Chiral 6-state clock chain, with J₁, J₂ and D₂

An infinite chain has angles φ that are multiples of 60°. The energy is the sum over i of w = J₁·2cos(φᵢ − φᵢ₋₁) + J₂·2cos(φᵢ − φᵢ₋₂) + D₂·2cos(φᵢ − φᵢ₋₂ − 60°). Bound the least energy per site, E₀, over all sequences, for (J₁, J₂, D₂) = (−2, 1, −3), (−1, 2, −1) and (−3, −3, 2).

Only the turns φᵢ − φᵢ₋₁ matter. Write each as a digit, in units of 60°. A sequence is a walk v → v′ on 6 states, the last symbol, and w(x) is the cost of appending x. For any function u, u(v′) − u(v) telescopes, so E₀ ≥ min [w + u(v′) − u(v)] over all steps. Any cycle's mean cost is an upper bound, and the best u reaches the minimum mean cycle.

For (−2, 1, −3), no step is cheaper than appending 0 to 1, so E₀ ≥ −4 + 1 − 6 = −9. Howard's policy iteration chooses one step p from each state, at first the cheapest. It keeps the best cycle, reroutes the states that miss it, and solves u(v) = w − (cycle mean) + u(v′) along p. The next round takes the steps of least w + u(v′). The table gives each round's p, after rerouting, and its u.

v | w(0) | w(1) | w(2) | w(3) | w(4) | w(5) | p₁ | u₁ | p₂ | u₂
0 | −5 | −7 | −2 | 5 | 7 | 2 | 1 | 0 | 1 | 0
1 | −9 | −6 | 3 | 9 | 6 | −3 | 0 | −1 | 0 | −1
2 | −8 | −1 | 7 | 8 | 1 | −7 | 0 | 0 | 0 | 0
3 | −3 | 3 | 6 | 3 | −3 | −6 | 5 | 6 | 0 | 5
4 | 1 | 2 | 1 | −1 | −2 | −1 | 0 | 9 | 0 | 9
5 | 0 | −3 | −3 | 0 | 3 | 3 | 1 | 4 | 1 | 4

Gaps are relative to the full range of the energy per site, from the minimum to the maximum mean cycle, 15.
Round 1: repeating (10) gives E₀ ≤ −8. The worst step, 3 → 0, gives E₀ ≥ −3 − 6 = −9, a gap of 6.7%.
Round 2: repeating (10) gives E₀ ≤ −8. Take u = u₂. Then no excess Δ = w + u(v′) − u(v) + 8 is negative:

v | u | Δ(0) | Δ(1) | Δ(2) | Δ(3) | Δ(4) | Δ(5)
0 | 0 | 3 | 0 | 6 | 18 | 24 | 14
1 | −1 | 0 | 2 | 12 | 23 | 24 | 10
2 | 0 | 0 | 6 | 15 | 21 | 18 | 5
3 | 5 | 0 | 5 | 9 | 11 | 9 | 1
4 | 9 | 0 | 0 | 0 | 3 | 6 | 2
5 | 4 | 4 | 0 | 1 | 9 | 16 | 11

Δ vanishes along 1 → 0 → 1, which repeats (01), so E₀ = (3J₁ + 2J₂ + 4D₂)/2 = −8. No other cycle ties. A cheapest fault, …(01) 1 (01)…, pays 2 on 1 → 1. Now vary J₂ alone. As E₀ is concave, certificates at the crossings and limits (not shown) prove the whole table.

a ground state | E₀ | range
(0) | 2J₂ − 7 | J₂ ≤ −2
(01) | J₂ − 9 | −2 ≤ J₂ ≤ 2
(1) | −5 − J₂ | 2 ≤ J₂ ≤ 8
(03) | 3 − 2J₂ | J₂ ≥ 8

For (−1, 2, −1), no step is cheaper than appending 0 to 2, so E₀ ≥ −2 − 2 − 1 = −5.

v | w(0) | w(1) | w(2) | w(3) | w(4) | w(5) | p₁ | u₁ | p₂ | u₂
0 | 1 | −1 | −2 | −1 | 1 | 2 | 2 | 2 | 2 | 2
1 | −2 | −4 | −2 | 2 | 4 | 2 | 1 | 0 | 1 | 0
2 | −5 | −4 | 1 | 5 | 4 | −1 | 1 | 0 | 1 | 0
3 | −5 | −1 | 4 | 5 | 1 | −4 | 0 | 1 | 0 | 1
4 | −2 | 2 | 4 | 2 | −2 | −4 | 0 | 4 | 0 | 4
5 | 1 | 2 | 1 | −1 | −2 | −1 | 4 | 6 | 3 | 4

Gaps are relative to the full range, 9.
Round 1: repeating (1) gives E₀ ≤ −4. The worst step, 5 → 3, gives E₀ ≥ −1 + 1 − 6 = −6, a gap of 22%.
Round 2: repeating (1) gives E₀ ≤ −4. Take u = u₂. Then no excess Δ = w + u(v′) − u(v) + 4 is negative:

v | u | Δ(0) | Δ(1) | Δ(2) | Δ(3) | Δ(4) | Δ(5)
0 | 2 | 5 | 1 | 0 | 2 | 7 | 8
1 | 0 | 4 | 0 | 2 | 7 | 12 | 10
2 | 0 | 1 | 0 | 5 | 10 | 12 | 7
3 | 1 | 0 | 2 | 7 | 9 | 8 | 3
4 | 4 | 0 | 2 | 4 | 3 | 2 | 0
5 | 4 | 3 | 2 | 1 | 0 | 2 | 3

Δ vanishes along 1 → 1, which repeats (1), so E₀ = J₁ − J₂ + D₂ = −4. No other cycle ties. A cheapest fault, …(1) 21 (1)…, pays 2 on 1 → 2. Now vary J₂ alone.

a ground state | E₀ | range
(0) | 2J₂ − 3 | J₂ ≤ −1/2
(01) | (2J₂ − 7)/2 | −1/2 ≤ J₂ ≤ 3/4
(1) | −2 − J₂ | 3/4 ≤ J₂ ≤ 3
(03) | 1 − 2J₂ | J₂ ≥ 3

For (−3, −3, 2), no step is cheaper than appending 0 to 5, so E₀ ≥ −6 − 3 − 2 = −11.

v | w(0) | w(1) | w(2) | w(3) | w(4) | w(5) | p₁ | u₁ | p₂ | u₂
0 | −10 | −2 | 8 | 10 | 2 | −8 | 0 | 0 | 0 | 0
1 | −5 | 2 | 7 | 5 | −2 | −7 | 5 | 2 | 5 | 2
2 | −1 | 1 | 2 | 1 | −1 | −2 | 5 | 7 | 5 | 7
3 | −2 | −4 | −2 | 2 | 4 | 2 | 1 | 8 | 1 | 8
4 | −7 | −8 | −1 | 7 | 8 | 1 | 1 | 4 | 0 | 3
5 | −11 | −7 | 4 | 11 | 7 | −4 | 0 | −1 | 0 | −1

Gaps are relative to the full range, 18.
Round 1: repeating (0) gives E₀ ≤ −10. The worst step, 4 → 0, gives E₀ ≥ −7 − 4 = −11, a gap of 5.6%.
Round 2: repeating (0) gives E₀ ≤ −10. Take u = u₂. Then no excess Δ = w + u(v′) − u(v) + 10 is negative:

v | u | Δ(0) | Δ(1) | Δ(2) | Δ(3) | Δ(4) | Δ(5)
0 | 0 | 0 | 10 | 25 | 28 | 15 | 1
1 | 2 | 3 | 12 | 22 | 21 | 9 | 0
2 | 7 | 2 | 6 | 12 | 12 | 5 | 0
3 | 8 | 0 | 0 | 7 | 12 | 9 | 3
4 | 3 | 0 | 1 | 13 | 22 | 18 | 7
5 | −1 | 0 | 6 | 22 | 30 | 21 | 6

Δ vanishes along 0 → 0, which repeats (0), so E₀ = 2J₁ + 2J₂ + D₂ = −10. No other cycle ties. A cheapest fault, …(0) 50 (0)…, pays 1 on 0 → 5. Now vary D₂ alone.

a ground state | E₀ | range
(01) | (4D₂ − 15)/2 | D₂ ≤ −9/2
(0) | D₂ − 12 | −9/2 ≤ D₂ ≤ 9/4
(05) | (−15 − 2D₂)/2 | 9/4 ≤ D₂ ≤ 15/2
(5) | −2D₂ | D₂ ≥ 15/2